Classical Heisenberg spins on the tetragonal hyperhoneycomb net, with J₁, J₁′ and J₂

The infinite tetragonal hyperhoneycomb net has sites (0,1,−1), (0,0,0), (0,0,2), (1,0,3), repeated with periods (2,0,0), (0,2,0) and (1,1,6), with metric R² = 3x² + 3y² + z². Each site has a classical unit vector S in three dimensions, and H = Σ J Sᵢ·Sⱼ, counting each pair once, with couplings labelled by symmetry class.

class | R² | example | pairs per site
1 | 4 | (0,1,−1) to (0,0,0), Δz = ±1 | 1
1′ | 4 | (0,0,0) to (0,0,2), Δz = ±2 | 1/2
2 | 12 | (0,0,0) to (1,0,3), Δz = ±3 | 2

Bound the ground-state energy per site, E₀, for (J₁, J₁′, J₂) = (−20, 15, −4), (−2, 1, −1), (5, 5, 2) and (10, 3, 1).

Decimal bounds are rounded outwards (lower ones down, upper ones up). The field that saturates the spins is rounded up, and gaps come from the printed bounds.

The Luttinger–Tisza method relaxes |S| = 1 on every site to ⟨|S|²⟩ = 1 on average. The energy is then a quadratic form in Fourier modes, so E₀ ≥ min λ(k), where λ is the lowest eigenvalue of Λ = ½ Σ J e^(ik·r), summed over the separations r from one sublattice to another. Here k·r = ux + vy + wz, and the sublattices are those of (0,0,0), (0,0,2), (1,0,3) and (0,1,−1). The nonzero upper entries are
Λ₁₂ = Λ₃₄ = (1/2)J₁′ e^(2iw)
Λ₁₃ = Λ₂₄ = (1/2)J₂(e^(i(u+3w)) + e^(i(v−3w)) + e^(i(−v−3w)) + e^(i(−u+3w)))
Λ₁₄ = (1/2)J₁(e^(i(v−w)) + e^(i(−v−w)))
Λ₂₃ = (1/2)J₁(e^(i(u+w)) + e^(i(−u+w)))

Symmetric points of the zone, with some exact eigenvalues, are:
k₁ = (0°, 0°, 0°): (J₁′ − 2J₁ − 4J₂)/2, (2J₁ − J₁′ − 4J₂)/2, (4J₂ − 2J₁ − J₁′)/2, (2J₁ + J₁′ + 4J₂)/2
k₂ = (0°, 0°, 30°)
k₃ = (90°, 0°, 15°)
k₄ = (90°, 90°, 0°): −J₁′/2 (×2), J₁′/2 (×2)
k₅ = (90°, 90°, 15°): −J₁′/2 (×2), J₁′/2 (×2)

For (−20, 15, −4), in terms of each class's mean C = ⟨Sᵢ·Sⱼ⟩, the energy per site is E = −20C₁ + (15/2)C₁′ − 8C₂ ≥ −71/2. A squared sum of the spins a, b, c, … of a cluster is never negative, and averaging it over the cluster's symmetry images constrains these means. Brackets give the classes of its pairs. Elaborate squares can do better than simple ones, but are listed only where they match the best bound from λ.
On the triangle a (0,1,−1), b (0,0,0), c (0,0,2) [ab in class 1; bc in 1′; ac in 2], L₁ = ⟨|b + c − a|²⟩ = 3 − 2C₁ + 2C₁′ − 2C₂ ≥ 0.
On the sites of L₁, ⟨|b + c − 2a|²⟩ = 6 − 4C₁ + 2C₁′ − 4C₂, so L₂ = 3 − 2C₁ + C₁′ − 2C₂ ≥ 0. So E + 24 = (7/2)L₁ + (1/2)L₂ + 12(1 − C₁) ≥ 0.
In floating point, λ = −41/2, −21.3600, −20.5948, −15/2, −15/2 at the symmetric points. The least found is −21.5417, at k = (0°, 0°, 23.2°). A grid of N steps along each reciprocal period misses at most B(2π/N)²/8, where B sums bounds on Λ's second derivatives in those phases. With B = 205/12, the grids N = 8, 64, 8192 (refined only where needed, in interval arithmetic) have the least λ = −21.5397, −21.54142, −21.54167, and so prove E₀ ≥ −22.9, −21.563, −21.5417, in 1 s.
Coplanar spins at azimuth k·r + φ on the site at r (one φ for each sublattice), with k = (0°, 0°, 36.8°), φ = (0°, −165.2°, 180°, 14.8°), all at polar angle 90° (as whenever none is given), have C = (0.927184, −0.027922, 0.348572) and E ≤ −21.5416. So −21.5417 ≤ E₀ ≤ −21.5416. Relative to the size of the upper bound, the gaps were 65% (bonds), 11% (squares) and 0.00046% (Luttinger–Tisza, all from the grid and rounding). The lower bound used only ⟨|S|²⟩ = 1, so it holds for every mode. The uniform mode has eigenvalue −41/2, so at magnetization M, E ≥ −21.5417 + 1.0417M², and a field h ≥ 2.09, which adds −hM, saturates the spins.

For (−2, 1, −1), E = −2C₁ + (1/2)C₁′ − 2C₂ ≥ −9/2. Better, E + 7/2 = (1/2)L₂ + (1 − C₁) + (1 − C₂) ≥ 0.
Here λ = −7/2, −2.0616, −2.1180, −1/2, −1/2 at the symmetric points. The least found is −7/2, at k₁.
Collinear spins with k = (0°, 0°, 0°), φ = (0°, 0°, 0°, 0°) have C = (1, 1, 1) and E = −7/2. So E₀ = −7/2. The gaps were 29% (bonds) and 0 (squares).

For (5, 5, 2), E = 5C₁ + (5/2)C₁′ + 4C₂ ≥ −23/2.
On the sites of L₁, L₃ = ⟨|a + b + c|²⟩ = 3 + 2C₁ + 2C₁′ + 2C₂ ≥ 0.
On the sites of L₁, ⟨|2a + b + c|²⟩ = 6 + 4C₁ + 2C₁′ + 4C₂, so L₄ = 3 + 2C₁ + C₁′ + 2C₂ ≥ 0. So E + 7 = (1/2)L₃ + (3/2)L₄ + (1 + C₁) ≥ 0.
Here λ = −13/2, −5.5902, −5.0495, −5/2, −5/2 at the symmetric points. The least found is −6.5625, at k = (0°, 0°, 10.3°). With B = 45/8, the grids N = 8, 64, 8192 have the least λ = −6.5509, −6.5625, −6.5625, and so prove E₀ ≥ −6.99, −6.5693, −6.5626, in 0.4 s.
Coplanar spins with k = (0°, 0°, 10.3°), φ = (0°, 34.4°, 180°, −145.6°) have C = (−0.9128, 0.5736, −0.8581) and E ≤ −6.5624. So −6.5626 ≤ E₀ ≤ −6.5624. The gaps were 75% (bonds), 6.7% (squares) and 0.0030% (Luttinger–Tisza, all from the grid and rounding).

For (10, 3, 1), E = 10C₁ + (3/2)C₁′ + 2C₂ ≥ −27/2. Better, E + 11 = (1/2)L₃ + (1/2)L₄ + 8(1 + C₁) ≥ 0.
Here λ = −21/2, −10.1119, −10.0249, −3/2, −3/2 at the symmetric points. The least found is −21/2, at k₁. With B = 83/12, the grids N = 8, 64, 8192 each have the least λ = −21/2, and so prove E₀ ≥ −11.04, −10.5084, −10.5001, in 0.4 s.
Collinear spins with k = (0°, 0°, 0°), φ = (0°, 0°, 180°, 180°) have C = (−1, 1, −1) and E = −21/2. So −10.5001 ≤ E₀ ≤ −21/2. The gaps were 29% (bonds), 4.8% (squares) and 0.00095% (Luttinger–Tisza, all from the grid and rounding).